Four electrons on a ring with a well

Four electrons (ħ = m = 1) move in the continuum on a ring of circumference 10, with −5 ≤ x ≤ 5, in the potential v(x) = −0.2χ[−0.25, 0.25], where χ is 1 on its interval and 0 elsewhere. They have the softened Coulomb repulsion w(r) = 1/√(r² + 1) along the chord r = (10/π)|sin(πΔx/10)|. E is the lowest singlet without flux. What does a flux Φ of half a quantum do?

Bounds, including those on w and one-electron levels, are rounded outwards (lower ones down, upper ones up). Gaps come from the printed numbers.

The lowest one-electron levels are:
Φ | orbital | free wavenumber | energy to first order in v | certified at least
0 | 1 | 0 | 0 − 0.010 | −0.012
0 | 2, 3 | ±(1/5)π | 0.197 − 0.010 ± 0.010 | 0.177, 0.197
0 | 4, 5 | ±(2/5)π | 0.790 − 0.010 ± 0.009 | 0.770, 0.788
0 | 6, 7 | ±(3/5)π | 1.777 − 0.010 ± 0.009 | 1.758, 1.775
½ | 1, 2 | ±(1/10)π | 0.049 − 0.010 ± 0.010 | 0.027, 0.049
½ | 3, 4 | ±(3/10)π | 0.444 − 0.010 ± 0.010 | 0.424, 0.443
Dropping w gives E ≥ −2 × 0.012 + 2 × 0.177 = 0.330, and w ≥ w(10/π) ≥ 0.299 for each of six pairs raises that to 2.124.

A preliminary trial state gives E ≤ 3.01. Bazley's inequality w ≥ P[P(w + c)⁻¹P]⁻¹P − c holds for any projection P and shift c > 0. If P keeps the orbital products with energy under the cutoff 3.01 + 6c, all others stay at or above 3.01, and a finite matrix gives the bound. Projected singly, the pairs in the orbitals (1,1,2,2), even or odd under exchange, would trade means for harmonic means:
pair | number | ⟨w⟩ | 1/⟨1/(w + 0.2)⟩ − 0.2
(1,1) even | 1 | 0.505 | 0.450
(1,2) odd | 3 | 0.501 − 0.142 ≈ 0.359 | 0.348
(1,2) even | 1 | 0.501 + 0.142 ≈ 0.643 | 0.585
(2,2) even | 1 | 0.533 | 0.461
First order is about 0.330 + 0.505 + 3 × 0.359 + 0.643 + 0.533 ≈ 3.088. The cutoff 4.21 keeps 187 singlets and gives 3.002. The best trial state's main configurations in the first eight orbitals have these uncertified weights.
orbitals | energy | in that matrix's lowest state | in the best trial state
(1,1,2,2) | −2 × 0.012 + 2 × 0.177 = 0.330 | 0.8481 | 0.8425
(1,1,3,3) | −2 × 0.012 + 2 × 0.197 = 0.370 | 0.0820 | 0.0874
(1,2,3,5) | −0.012 + 0.177 + 0.197 + 0.788 = 1.150 | 0.0323 | 0.0330
(2,2,3,3) | 2 × 0.177 + 2 × 0.197 = 0.748 | 0.0235 | 0.0226
(1,1,2,6) | −2 × 0.012 + 0.177 + 1.758 = 1.911 | 0.0018 | 0.0019
(1,1,4,4) | −2 × 0.012 + 2 × 0.770 = 1.516 | 0.0017 | 0.0016
(1,1,5,5) | −2 × 0.012 + 2 × 0.788 = 1.552 | 0.0017 | 0.0016
all others | – | 0.0089 | 0.0094

Rayleigh–Ritz gives upper bounds, and gaps are relative to w's effect, 2.67.
c | cutoff | states | lower | upper | gap | time
0.2 | 4.21 | 187 | 3.0023 | 3.0047 | 0.090% | 60 ms
0.7 | 7.21 | 541 | 3.00396 | 3.00425 | 0.011% | 0.17 s
1.5 | 12.01 | 1524 | 3.004167 | 3.004210 | 0.0016% | 1.4 s
So 3.004167 ≤ E ≤ 3.004210. The trial state has ⟨Σw⟩ ≈ 2.61 and largest natural occupations 1.912, 1.773, 0.263, 0.043.

The same method encloses the other states.
state | bound without w | main orbitals and weight | lower | upper | minus E
lowest triplet at Φ = 0 | 0.350 | (1,1,2,3), 95% | 2.96411 | 2.96423 | [−0.040100, −0.039937]
lowest quintet at Φ = 0 | 1.132 | (1,2,3,4), 99% | 3.564989 | 3.565006 | [0.560779, 0.560839]
lowest singlet at Φ = ½ | 0.152 | (1,1,2,2), 94% | 2.813509 | 2.813547 | [−0.190701, −0.190620]
lowest triplet at Φ = ½ | 0.527 | (1,1,2,3), 86% | 3.13701 | 3.13716 | [0.132800, 0.132993]
lowest quintet at Φ = ½ | 0.943 | (1,2,3,4), 99% | 3.378479 | 3.378496 | [0.374269, 0.374329]
The flux lowers the ground state by between 0.150563 and 0.150721. The ground state is a triplet at Φ = 0 and a singlet at Φ = ½.

Other repulsions give:
w | ground state at Φ = 0 | at Φ = ½ | shift
0.1/√(r² + 1) | singlet [0.60616, 0.60618] | singlet [0.42582, 0.42584] | [−0.18036, −0.18032]
0.25/√(r² + 1) | singlet [1.01401, 1.01406] | singlet [0.83080, 0.83084] | [−0.18326, −0.18317]
0.5/√(r² + 1) | triplet [1.67060, 1.67088] | singlet [1.49875, 1.49886] | [−0.17213, −0.17174]
1.5/√(r² + 1) | triplet [4.23738, 4.23782] | singlet [4.10532, 4.10564] | [−0.13250, −0.13174]